A particle in a polyomino of 22 squares

· · · · · A B
· C D E F G H
I J K L M · ·
N O P Q R S ·
T U V · · · ·

A to V are unit squares. Bound the lowest eigenvalue λ of the continuum −∇² in the lettered region, with ψ = 0 on its walls. How is the kinetic energy shared between the directions?

Bounds, including the ranges in percent, are rounded outwards (lower ones down, upper ones up). Gaps and those ranges come from the printed bounds.

Enlarging the region lowers λ, so the enclosing 7×5 box gives λ ≥ π²(1/49 + 1/25) ≥ 0.5962. Rounding it into a disc of the same area 22 also lowers it (Faber–Krahn), so λ ≥ 2.4048²π/22 ≥ 0.8258. Along a wall-to-wall chord of length ℓ, the kinetic energy is at least π²/ℓ² per unit probability. Summed over the axis-parallel chords through a point, 1/ℓ² is 1/36 + 1/16 = 13/144 in C, D, O and P; 1/25 + 1/16 = 41/400 in J and K; 1/36 + 1/9 = 5/36 in E, F, N, Q and R; 1/25 + 1/9 = 34/225 in I, L and M; 1/16 + 1/9 = 25/144 in U and V; 1/9 + 1/9 = 2/9 in T; and no less in A, B, G, H and S. So λ ≥ 13π²/144 ≥ 0.8910.

The inscribed 4×3 rectangle CDEFJKLMOPQR gives λ ≤ 25π²/144 ≤ 1.714. A better trial state mixes the normalized ground states of two rectangles, each extended by zero: u₁ on CDEFJKLMOPQR (4×3, level 1.714) and u₂ on IJKNOPTUV (3×3, level 2.194). Where they overlap, (∫uᵢuⱼ, ∫∇uᵢ·∇uⱼ) is (0.268, −0.0453) for u₁u₂. These are rounded to the safe side, and ψ = 5u₁ + 3u₂ has ∫ψ² ≥ 42.04 and ∫|∇ψ|² ≤ 61.237, so λ ≤ 1.457.

Hersch's method gives each shared edge its own number p, and adds p∫ψ² over that edge to the energy on one side and −p∫ψ² on the other, which changes nothing in total. Each square then separates into intervals with these Robin coefficients at their ends (∞ at walls), and λ is at least the lowest square's level. The table gives each interval's two coefficients and its ground state, with rounded constants and coordinates measured within the square, and adds up the exact levels, each rounded down.

square | x ends: ground state | y ends: ground state | level ≥
A | (∞, 1.61): sin(2.20x) | (−1.98, ∞): sinh(1.89(1−y)) | 4.849 − 3.580 = 1.269
B | (−1.61, ∞): sinh(1.44(1−x)) | (0.48, ∞): sin(1.83(1−y)) | −2.069 + 3.340 = 1.271
C | (∞, −0.35): sin(1.31x) | (−1.14, ∞): sinh(0.657(1−y)) | 1.715 − 0.432 = 1.283
D | (0.35, 0.19): cos(0.715x − 0.46) | (−0.73, ∞): sin(0.876(1−y)) | 0.511 + 0.767 = 1.278
E | (−0.19, 0.79): cos(0.611x + 0.30) | (−0.68, ∞): sin(0.949(1−y)) | 0.373 + 0.900 = 1.273
F | (−0.79, 1.96): sinh(0.523(1−x) + 0.27) | (−0.42, ∞): sin(1.25(1−y)) | −0.274 + 1.551 = 1.277
G | (−1.96, 1.04): cosh(1.98(1−x) + 0.58) | (∞, 1.98): sin(2.28y) | −3.934 + 5.220 = 1.286
H | (−1.04, ∞): sinh(0.348(1−x)) | (∞, −0.48): sin(1.19y) | −0.121 + 1.407 = 1.286
I | (∞, −1.28): sinh(0.943x) | (−0.15, ∞): sin(1.47(1−y)) | −0.889 + 2.158 = 1.269
J | (1.28, −0.25): sin(0.724x + 0.51) | (−0.05, 1.14): cos(0.864y + 0.058) | 0.523 + 0.747 = 1.270
K | (0.25, 0.25): cos(0.693x − 0.35) | (0.18, 0.73): cos(0.888y − 0.20) | 0.479 + 0.788 = 1.267
L | (−0.25, 0.83): cos(0.558x + 0.42) | (0.38, 0.68): cos(0.978y − 0.37) | 0.311 + 0.956 = 1.267
M | (−0.83, ∞): sin(0.702(1−x)) | (0.41, 0.42): cos(0.881y − 0.44) | 0.492 + 0.775 = 1.267
N | (∞, −0.83): sin(0.702x) | (0.76, 0.15): cos(0.881y − 0.71) | 0.492 + 0.775 = 1.267
O | (0.83, −0.05): cos(0.762x − 0.83) | (0.8, 0.05): cos(0.828y − 0.77) | 0.581 + 0.686 = 1.267
P | (0.05, 0.68): cos(0.781x − 0.064) | (1.34, −0.18): sin(0.809y + 0.54) | 0.609 + 0.654 = 1.263
Q | (−0.68, 0.87): sinh(0.615(1−x) + 0.88) | (∞, −0.38): sin(1.28y) | −0.379 + 1.645 = 1.266
R | (−0.87, 2.95): sinh(0.538(1−x) + 0.18) | (∞, −0.41): sin(1.26y) | −0.290 + 1.575 = 1.285
S | (−2.95, ∞): sinh(2.93(1−x)) | (∞, ∞): sin(πy) | −8.605 + 9.869 = 1.264
T | (∞, −0.8): sin(0.759x) | (∞, −0.76): sin(0.828y) | 0.576 + 0.686 = 1.262
U | (0.8, 0.05): cos(0.828x − 0.77) | (∞, −0.8): sin(0.759y) | 0.686 + 0.576 = 1.262
V | (−0.05, ∞): sin(1.54(1−x)) | (∞, −1.34): sinh(1.05y) | 2.366 − 1.093 = 1.273

Hence λ ≥ 1.262, set by T and U. Subdividing tightens this. Each row below uses the optimal p on its grid for the lower bound, and Rayleigh–Ritz with piecewise biquadratic functions for the upper one. Graded parts grow as 1:3:5:… from both ends.

parts per side | numbers p | functions | lower | upper | gap/upper | time
1 | 31 | 63 | 1.268 | 1.346 | 5.8% | 6 ms
2 equal | 150 | 301 | 1.299 | 1.338 | 2.9% | 20 ms
4 equal | 652 | 1305 | 1.317 | 1.335 | 1.3% | 50 ms
8 equal | 2712 | 5425 | 1.3261 | 1.3336 | 0.56% | 0.2 s
8 graded | 2712 | 5425 | 1.3288 | 1.3330 | 0.32% | 0.2 s
16 graded | 11056 | 22113 | 1.3316 | 1.3329 | 0.098% | 1.2 s

The certificate's 1.262 closes 84% of the gap between the chords' 0.8910 and the upper bound 1.3329.

Let T be the ground state's kinetic energy along the x axis. Multiplying that term by t is the same as dividing lengths along the axis by √t, and the new level is at most 1.3329 + (t − 1)T.

t | lower | upper | hence
0.25 | 0.8963 | 0.8974 | T ≤ 0.583
0.64 | 1.1411 | 1.1429 | T ≤ 0.533
0.81 | 1.2329 | 1.2348 | T ≤ 0.527
1.21 | 1.4353 | 1.4376 | T ≥ 0.487
1.44 | 1.5465 | 1.5490 | T ≥ 0.485
4 | 2.6770 | 2.6816 | T ≥ 0.448

With 1.3316 ≤ λ ≤ 1.3329, T is 36% to 40% of λ along x (the best trial state has 38.0%).